Closing an energy window from both sides: 6 electrons in 6 orbitals of AlB at 2.20 Å

AlB, with its nuclei 2.20 Å apart along z. We keep 6 electrons in 6 localized RHF/cc-pVDZ orbitals, and freeze the other 12. Filled in the mean field: 1 = σ(Al–B), 2 = s(Al), 3 = πx(Al–B). Empty: 4 = pz(B), 5 = πx*(Al–B), 6 = σ*(Al–B).

H = Σ h_pq E_pq + ½ Σ (pq|rs)(E_pq E_rs − δ_qr E_ps), where E_pq = a_p†a_q + b_p†b_q, and a and b annihilate up and down electrons. Our bounds are for this finite model, defined by these rounded integrals, with h_pq = h_qp, (pq|rs) = (qp|rs) = (rs|pq) and all others zero. Repulsion integrals under 10 were replaced by their mean field. All energies are in millihartree.
h11 = −2077, h22 = −1666, h33 = −1676, h44 = −1766, h55 = −1467, h66 = −1390, h12 = −154, h14 = 160, h16 = 108, h24 = 113, h26 = −172, h35 = 161, h46 = 61
(11|11) = 448, (11|22) = 234, (11|33) = 357, (11|44) = 449, (11|55) = 294, (11|66) = 273, (22|22) = 348, (22|33) = 241, (22|44) = 228, (22|55) = 283, (22|66) = 314, (33|33) = 325, (33|44) = 344, (33|55) = 282, (33|66) = 258, (44|44) = 492, (44|55) = 289, (44|66) = 263, (55|55) = 291, (55|66) = 273, (66|66) = 313
(12|12) = 15, (13|13) = 61, (14|14) = 90, (15|15) = 30, (16|16) = 38, (23|23) = 21, (24|24) = 28, (25|25) = 46, (26|26) = 56, (34|34) = 15, (35|35) = 78, (36|36) = 14, (45|45) = 13, (46|46) = 13, (56|56) = 18
(11|12) = 22, (11|14) = −28, (11|16) = −70, (11|24) = −58, (11|26) = 49, (11|35) = −100, (11|46) = 22, (22|12) = 11, (22|14) = −39, (22|16) = 28, (22|24) = 33, (22|35) = 43, (33|12) = 19, (33|14) = −27, (33|16) = −37, (33|24) = −28, (33|26) = 42, (33|35) = −58, (33|46) = 16, (44|12) = 14, (44|16) = −75, (44|24) = −67, (44|26) = 44, (44|35) = −101, (44|46) = 20, (55|14) = −22, (55|16) = −14, (55|26) = 18, (55|35) = −10, (66|12) = 17, (66|14) = −45, (66|16) = 11, (66|24) = 12, (66|35) = 12
(12|14) = −28, (12|26) = 20, (13|15) = −39, (13|23) = 11, (13|25) = 13, (13|56) = 24, (14|35) = −11, (14|46) = −25, (15|36) = 12, (15|56) = −12, (16|24) = 25, (16|35) = 47, (23|25) = 28, (23|36) = 10, (23|45) = 12, (24|26) = −14, (24|35) = 38, (25|45) = 12, (26|35) = −10, (26|46) = 10

We want a narrow window on the energy E of the lowest singlet. Is the lower bound or the trial state more at fault? The variational 2-RDM (two-electron reduced density matrix) lower bound, or bootstrap, is a semidefinite program. Its unknowns are the one- and two-body moments (expectation values), and it minimizes ⟨H⟩ under conditions that the true state meets. The moments that it finds, the minimizer, need not be those of any state. They can be taken real, and averaged over spin rotations and the changes of orbitals' signs that leave H unchanged. We start with the sum rules ⟨N⟩ = 6, ⟨E_pq N⟩ = 6⟨E_pq⟩ and ⟨S²⟩ = 0, and with ⟨O†O⟩ ≥ 0 for every O that removes two electrons (the P condition), adds two (Q) or moves one (G). At each step we try further conditions, going on to larger ones, up to a limit, if none gains much. We shortlist them by their results, and from that list keep the cheapest that gains at least three quarters as much as the best. We then try some larger trial states, and take the smallest that would gain more than that condition did. As if full CI were out of reach, we allow at most 148 coefficients.

For orbital 1, say, α1 = a1†a1, β1 = b1†b1, α1′ = 1 − α1, n1 = E11, m1 = 2 − n1, S1 is its spin, and z1, s1 and d1 project on zero, single and double occupation. A configuration lists the number of electrons in each orbital. The upper bound comes from a cheap configuration-interaction (CI) trial state, here CI in the configurations 222000, 220020, 022200, 211110 and 121011, at −6624.859. Its main configurations, with their weights rounded down, are 222000 93.2%, 220020 3.3%, 022200 1.5%, 211110 1.1%, 121011 0.64%. We start from the minimizer's likeliest configuration, and add others, now and later, in order of their gains in perturbation theory. Numbers are computed in floating point unless they are called proved. Proved bounds are rounded outwards. Unproved energies and gains can be off by 1 in their last digit, as we round them so that they add up. Working uses the printed numbers, an expectation value given without working uses the unrounded moments, and a 0 may be a small number rounded.

Step 1. P, Q and G give −6682.758, which leaves a gap of 57.899. We show a few of the moments, rounded, in units of 10⁻⁴. We mostly pick ones that differ a lot from the trial state's, or that a test below depends on.
moment | meaning | trial state | minimizer
m3 | holes in πx(Al–B) | 861 | 5735
n4 | electrons in pz(B) | 428 | 4448
m1n5 | holes in σ(Al–B) times electrons in πx*(Al–B) | 65 | 1065
m3n5 | holes in πx(Al–B) times electrons in πx*(Al–B) | 1539 | 2852
n4n5 | electrons in pz(B) times electrons in πx*(Al–B) | 118 | 1728
S3·S4 | spin correlation of πx(Al–B) and pz(B) | 13 | −1884
E64 | an electron from pz(B) to σ*(Al–B) | 0 | −2499
Against the trial state, the minimizer changes the terms of H that move no electrons by +122.13. Among the others, it saves most on moving an electron from pz(B) to σ*(Al–B) (−66.85), then an electron from πx(Al–B) to πx*(Al–B) (−25.32).

Erdahl's T1 condition is ⟨O†O + OO†⟩ ≥ 0 for any sum O of products of three annihilators. The three-body terms cancel. T2 is like T1, but for products of a creator followed by two annihilators. The negative eigenvalues of the whole T1 matrix, over spin orbitals, add up to −9586 in those units, with most weight on products of the orbitals 135 (10%), 235 (9%), 246 (8%) and 146 (7%). Those of T2 add up to −33089, led by 4†35 (4%), 6†35 (3%), 5†35 (2%) and 1†24 (2%).

To find the numbered tests, we scan thousands of simple inequalities at the minimizer, and pick a few that it breaks, favouring short ones with a large estimated gain.

(1) This tests the amplitude for moving two electrons from πx(Al–B) and πx*(Al–B) to pz(B) with the T2 operators u = b4†a3a5, v = b5†a4a5 and w = b5†a2a5, writing (u,v) for ⟨u†v + vu†⟩.
(u,u) = ⟨α3β4′α5 + α3′β4α5′⟩ = ⟨½ n5 + ¼ m3n4 − ¼ m3n5 − ¼ n4n5 + ⅓ S3·S4 + ⅓ S3·S5 + ⅓ S4·S5⟩ = ½(1652) + ¼(4381) − ¼(2852) − ¼(1728) + ⅓(−1884) + ⅓(−269) + ⅓(−296) ≈ −40, which is already impossible
(v,v) = ⟨α4α5β5′ + α4′α5′β5⟩ = ⟨½ n5 − d5 + ⅔ S4·S5⟩ = ½(1652) − 536 + ⅔(−296) ≈ 93
(w,w) = ⟨α2α5β5′ + α2′α5′β5⟩ = ⟨½ n5 − d5 + ⅔ S2·S5⟩ = ½(1652) − 536 + ⅔(172) ≈ 405
(u,v) = ⟨−a4†b4†b5a3⟩ = ⟨−½ E43E45⟩ = −½(−334) = 167
(u,w) = ⟨−a3†b5†b4a2⟩ = ⟨−⅓ E32E54 − ⅙ E52E34⟩ = −⅓(−693) − ⅙(40) ≈ 224
(v,w) = ⟨a4†a2α5 − a4†a2β5⟩ = ⟨−⅙ E42n5 − ⅓ E52E45⟩ = −⅙(−133) − ⅓(−155) ≈ 74
For O = 3u − 2v − w, (O,O) = 9(−40) + 4(93) + 405 − 12(167) − 6(224) + 4(74) = −2635, which is impossible. The trial state gives 464.

(2) An odd number of electrons in σ(Al–B), πx(Al–B) and πx*(Al–B) leaves a net spin. With Y = m1 + m3 − n5 − 1 and T = S1 + S3 + S5, Y + 2Tz is odd, so its square is at least 1, and averaging over rotations gives 3Y² + 4T² ≥ 3.
⟨Y²⟩ = ⟨1 − m1 − m3 + 3 n5 + 2 z1 + 2 z3 + 2 d5 + 2 m1m3 − 2 m1n5 − 2 m3n5⟩ = 10000 − 1026 − 5735 + 3(1652) + 2(361) + 2(624) + 2(536) + 2(840) − 2(1065) − 2(2852) = 5083
⟨T²⟩ = ⟨¾ s1 + ¾ s3 + ¾ s5 + 2 S1·S3 + 2 S1·S5 + 2 S3·S5⟩ = ¾(303) + ¾(4487) + ¾(581) + 2(−140) + 2(65) + 2(−269) ≈ 3340
⟨3Y² + 4T² − 3⟩ = 3(5083) + 4(3340) − 30000 = −1391, which is impossible. The trial state gives 17.9.

Braces limit O to some orbitals. Three sets in braces give the orbitals for each of O's three factors. We can ask that a few orbitals have a positive reduced density matrix, with only the electron numbers and spins that the other orbitals can complete. Its higher moments are new unknowns, shared with any other condition on those orbitals.
A condition's cost is its number of Lagrange multipliers: one for an equation or inequality, and r(r + 1)/2 for each spin block with r rows, which makes 2034 for P, Q and G. Its least eigenvalue is that of its matrix at the current minimizer, in the moments' units, with a row for each distinct product of operators. Its gain is the rise in the bound when we add it and solve again. A density matrix has a row for each allowed state. Higher moments are chosen to make the least eigenvalue as large as possible, even where kept conditions share them.
To search for good orbitals for a type of condition, we estimate the gains of many choices, solve with up to three of the most promising, and list the best. Other candidates may just take the orbitals of a numbered test. In all we solve with 14 conditions, and list 8.
condition | cost | least eigenvalue | gain
(1) with any coefficients | 6 | −194 | 0.435
density matrix of {2,5} | 15 | −13 | 0.027
(2) for every choice of orbitals | 20 | – | 0.425
T2 on {4,5}†{5}{2,3,4} | 99 | −194 | 0.438
density matrix of {1,3,5} | 105 | −7.4 | 0.474
T1 on {1,2,4,6} | 220 | −155 | 2.475
density matrices of {1,4,6}, {2,4,6} and {3,4,5} | 315 | −19 | 2.550
T1 on {2}{1,4,6}{2,3,4,5,6} | 321 | −150 | 1.795
We keep T1 on {1,2,4,6}, and the gap falls to 55.424.

We can also lower the upper bound. The trial state has 7 coefficients, one for each spin-adapted configuration, and we try some with more.
trial state | coefficients | fall in energy
the same CI with 202002 and 202020 added | 9 | 6.456
the same CI with 202002, 202020, 211011 and 112101 added | 13 | 10.139
the same CI with 202002, 202020, 211011, 112101, 121110, 221010, 022002 and 212100 added | 18 | 16.775
multireference CISD (up to two electrons moved from 222000 or 220020) | 85 | 31.216
We move to the same CI with 202002 and 202020 added, at −6631.315, and the gap falls to 48.968.

Step 2.
moment | meaning | trial state | minimizer
m3 | holes in πx(Al–B) | 807 | 5064
n4 | electrons in pz(B) | 423 | 3928
S2·S5 | spin correlation of s(Al) and πx*(Al–B) | 15 | 165
E64 | an electron from pz(B) to σ*(Al–B) | 0 | −2180
E43E45 | electrons from πx(Al–B) to pz(B) and from πx*(Al–B) to pz(B) | 0 | −502

The negative eigenvalues of T1 add up to −7103, led by 256 (8%), 145 (8%), 134 (8%) and 135 (7%). Those of T2 add up to −26083, led by 5†35 (3%), 5†45 (3%), 4†35 (3%) and 5†25 (2%).

(3) This tests the amplitude for moving two electrons from πx(Al–B) and πx*(Al–B) to pz(B) with the T2 operators u = b5†a4a5, v = b4†a3a5 and w = b2†a2a4.
(u,u) = ⟨α4α5β5′ + α4′α5′β5⟩ = ⟨½ n5 − d5 + ⅔ S4·S5⟩ = ½(1763) − 594 + ⅔(−255) = 117.5
(v,v) = ⟨α3β4′α5 + α3′β4α5′⟩ = ⟨½ n5 + ¼ m3n4 − ¼ m3n5 − ¼ n4n5 + ⅓ S3·S4 + ⅓ S3·S5 + ⅓ S4·S5⟩ = ½(1763) + ¼(4008) − ¼(2525) − ¼(1428) + ⅓(−1417) + ⅓(−320) + ⅓(−255) ≈ 231
(w,w) = ⟨α2β2′α4 + α2′β2α4′⟩ = ⟨½ m2 − z2 + ⅔ S2·S4⟩ = ½(1456) − 397 + ⅔(−387) = 73
(u,v) = ⟨−a4†b4†b5a3⟩ = ⟨−½ E43E45⟩ = −½(−502) = 251
(u,w) = ⟨a2†b5†b2a5⟩ = ⟨−⅔ S2·S5⟩ = −⅔(165) = −110
(v,w) = 0
For O = 4u − 3v + 2w, (O,O) = 16(117.5) + 9(231) + 4(73) − 24(251) + 16(−110) − 12(0) = −3533, which is impossible. The trial state gives 1530. Mixing in 3533/5063 ≈ 70% of the trial state would repair it, so alone it can close at most that much of the gap.

(4) The spin of s(Al) can couple to πx*(Al–B) only while that holds one electron, and S2·S5 is −¾ in a singlet and ¼ in a triplet. So S2·S5 ≤ ¼ s5.
⟨¼ s5 − S2·S5⟩ = ¼(575) − 165 = −21.25, which is impossible. The trial state gives 31. So alone it can close at most 21.25/52.25 ≈ 41% of the gap.

We solve with 13 conditions, and list 9.
condition | cost | least eigenvalue | gain
(3) alone | 1 | – | 0.270
(4) alone | 1 | – | 0.024
(3) with any coefficients | 6 | −122 | 0.351
density matrix of {2,5} | 15 | −11 | 0.024
T1 on {2,3,5} | 37 | −50 | 0.089
density matrix of {3,4,5} | 105 | −13 | 0.537
density matrices of {1,3,5}, {2,4,5} and {3,4,5} | 315 | −13 | 0.918
density matrices of {1,4,6}, {2,4,6} and {3,4,5} | 315 | −13 | 1.262
T1 on {3,5}{1,2,4,6}{1,2,4,6} | 606 | −280 | 6.892
We keep T1 on {3,5}{1,2,4,6}{1,2,4,6}, and the gap falls to 42.076.

trial state | coefficients | fall in energy
the same CI with 211011 and 112101 added | 13 | 3.683
the same CI with 211011, 112101, 121110, 202101, 221010, 022002, 120021 and 020220 added | 20 | 10.061
CI with no singly occupied orbital (DOCI) | 20 | −8.974
CI with at most two singly occupied orbitals | 110 | 0.718
We move to the same CI with 211011, 112101, 121110, 202101, 221010, 022002, 120021 and 020220 added, at −6641.376, and the gap falls to 32.015.

Step 3. The unit is now 10⁻³.
moment | meaning | trial state | minimizer
m3 | holes in πx(Al–B) | 106 | 485
n4 | electrons in pz(B) | 53 | 378
S3·S4 | spin correlation of πx(Al–B) and pz(B) | 4 | −140
E64 | an electron from pz(B) to σ*(Al–B) | −17 | −211
E43E45 | electrons from πx(Al–B) to pz(B) and from πx*(Al–B) to pz(B) | 0 | −44
Against the trial state, the minimizer changes the terms of H that move no electrons by +95.83. Among the others, it saves most on moving an electron from pz(B) to σ*(Al–B) (−51.47), then an electron from πx(Al–B) to πx*(Al–B) (−20.41).

The negative eigenvalues of T1 add up to −297, led by 135 (14%), 335 (11%), 235 (11%) and 345 (8%). Those of T2 add up to −1263, led by 4†35 (9%), 6†35 (5%), 5†25 (4%) and 5†35 (4%).

(5) This tests the amplitude for moving two electrons from πx(Al–B) and πx*(Al–B) to pz(B) with the T2 operators u = b4†a3a5 and v = b5†a4a5.
(u,u) = ⟨α3β4′α5 + α3′β4α5′⟩ = ⟨½ n5 + ¼ m3n4 − ¼ m3n5 − ¼ n4n5 + ⅓ S3·S4 + ⅓ S3·S5 + ⅓ S4·S5⟩ = ½(179) + ¼(365) − ¼(290) − ¼(139) + ⅓(−140) + ⅓(−35) + ⅓(−19) ≈ 8.8
(v,v) = ⟨α4α5β5′ + α4′α5′β5⟩ = ⟨½ n5 − d5 + ⅔ S4·S5⟩ = ½(179) − 59 + ⅔(−19) ≈ 17.8
(u,v) = ⟨−a4†b4†b5a3⟩ = ⟨−½ E43E45⟩ = −½(−44) = 22
For O = u − v, (O,O) = 8.8 + 17.8 − 2(22) = −17.4, which is impossible. The trial state gives 18.3.

Doublet or quartet limits O to that spin.
We solve with 18 conditions, and list 9. From a long list like this one we also drop some at random, but never the best of all.
condition | cost | least eigenvalue | gain
T2 on {4,5}†{5}{3,4} | 46 | −8.7 | 0.162
density matrices of {1,4,6}, {2,4,6} and {3,4,5} | 315 | −1.3 | 0.414
quartet T2 on {1,2,4,5}†{1,3,4,5}{2,3,4,5} | 820 | −23 | 1.287
density matrix of {2,3,4,5} | 860 | −0.82 | 2.107
T1 on {1,2,3,4,5} | 875 | −20 | 1.293
density matrices of {2,3,4,5} and {3,4,5,6} | 1720 | −0.82 | 2.785
quartet T2 on {1,2,3,4,5,6}†{2,4,5,6}{3,4,5,6} | 1830 | −27 | 2.532
all of T1 | 2695 | −34 | 4.617
T2 on {1,2,3,4,5,6}†{4,5}{1,2,3,4} | 4998 | −29 | 1.791
We keep all of T1, and the gap falls to 27.398.

trial state | coefficients | fall in energy
the same CI with 212100, 022101, 110121, 022020, 202200, 112200, 200022 and 112020 added | 29 | 8.624
CI with a fixed number of electrons in each group of orbitals (2 in {1,4}, 2 in {2,6}, 2 in {3,5}) | 37 | −17.267
multireference CISD (up to two electrons moved from 222000 or 220020) | 85 | 14.699
CISDT (up to three electrons moved from 222000) | 120 | 13.559
We move to the same CI with 212100, 022101, 110121, 022020, 202200, 112200, 200022 and 112020 added, at −6650.000, and the gap falls to 18.774.

Step 4. The unit is now 10⁻⁴.
moment | meaning | trial state | minimizer
m3 | holes in πx(Al–B) | 1226 | 3761
n4 | electrons in pz(B) | 965 | 3033
S3·S4 | spin correlation of πx(Al–B) and pz(B) | 64 | −604
E53 | an electron from πx(Al–B) to πx*(Al–B) | 1340 | 1813
E64 | an electron from pz(B) to σ*(Al–B) | −378 | −1662

The whole T1 matrix has hardly any negative part. The negative eigenvalues of T2 add up to −2494, led by 1†15 (5%), 1†14 (5%), 5†35 (4%) and 1†16 (4%).

T2′ extends T2 by letting each of its two squares add its own single annihilators, on any of the same orbitals, to O.
We solve with 7 conditions, and list 5.
condition | cost | least eigenvalue | gain
density matrix of {1,2,4,6} | 860 | −1.4 | 1.602
density matrices of {2,3,4,5} and {3,4,5,6} | 1720 | −1.2 | 0.456
T2′ on {1,2,5}†{1,2,3,5}{1,3,4,5,6} | 6468 | −50 | 0.189
T2′ on {1,2,3,4,5}†{1,2,3,5}{1,2,3,4,5,6} | 17363 | −108 | 2.532
all of T2′ | 30201 | −213 | 6.694
We keep all of T2′, and the gap falls to 12.080.

trial state | coefficients | fall in energy
CISD (up to two electrons moved from 222000) | 55 | 0.942
multireference CISD (up to two electrons moved from 222000 or 220020) | 85 | 6.075
CISDT (up to three electrons moved from 222000) | 120 | 4.935
multireference CISD (up to two electrons moved from 222000, 220020 or 211110) | 137 | 9.288
We move to multireference CISD (up to two electrons moved from 222000, 220020 or 211110), at −6659.288, and the gap falls to 2.792.

We stop here, as the conditions have grown too costly.

These four additions cost 33722. Leaving out each addition in turn would lose 0.000, 0.000, 0.002 and 6.694. So T1 on {3,5}{1,2,4,6}{1,2,4,6}, for one, could now be dropped. For comparison, with the last trial state, P, Q and G would leave 9.486 with all of T1 at a cost of 2695, or 2.797 with all of T2′ at a cost of 30201.

For the conditions that we kept, the Lagrange multipliers write H as a constant plus terms with nonnegative expectation values (a sum-of-squares certificate, too long to print). Rounding them and the trial state, checking in exact arithmetic and rounding the result outwards proves −6662.081 ≤ E ≤ −6659.287.
Evaluating the certificate in the trial state shows where the remaining gap is, rounded so as to add up: 0.020 in P, 0.152 in Q, 0.260 in G, 0.033 in all of T1 and 2.327 in all of T2′. The other conditions have under 0.001 each. Full CI, which is affordable here, gives −6660.072, so 0.784 of the gap is the trial state's own error.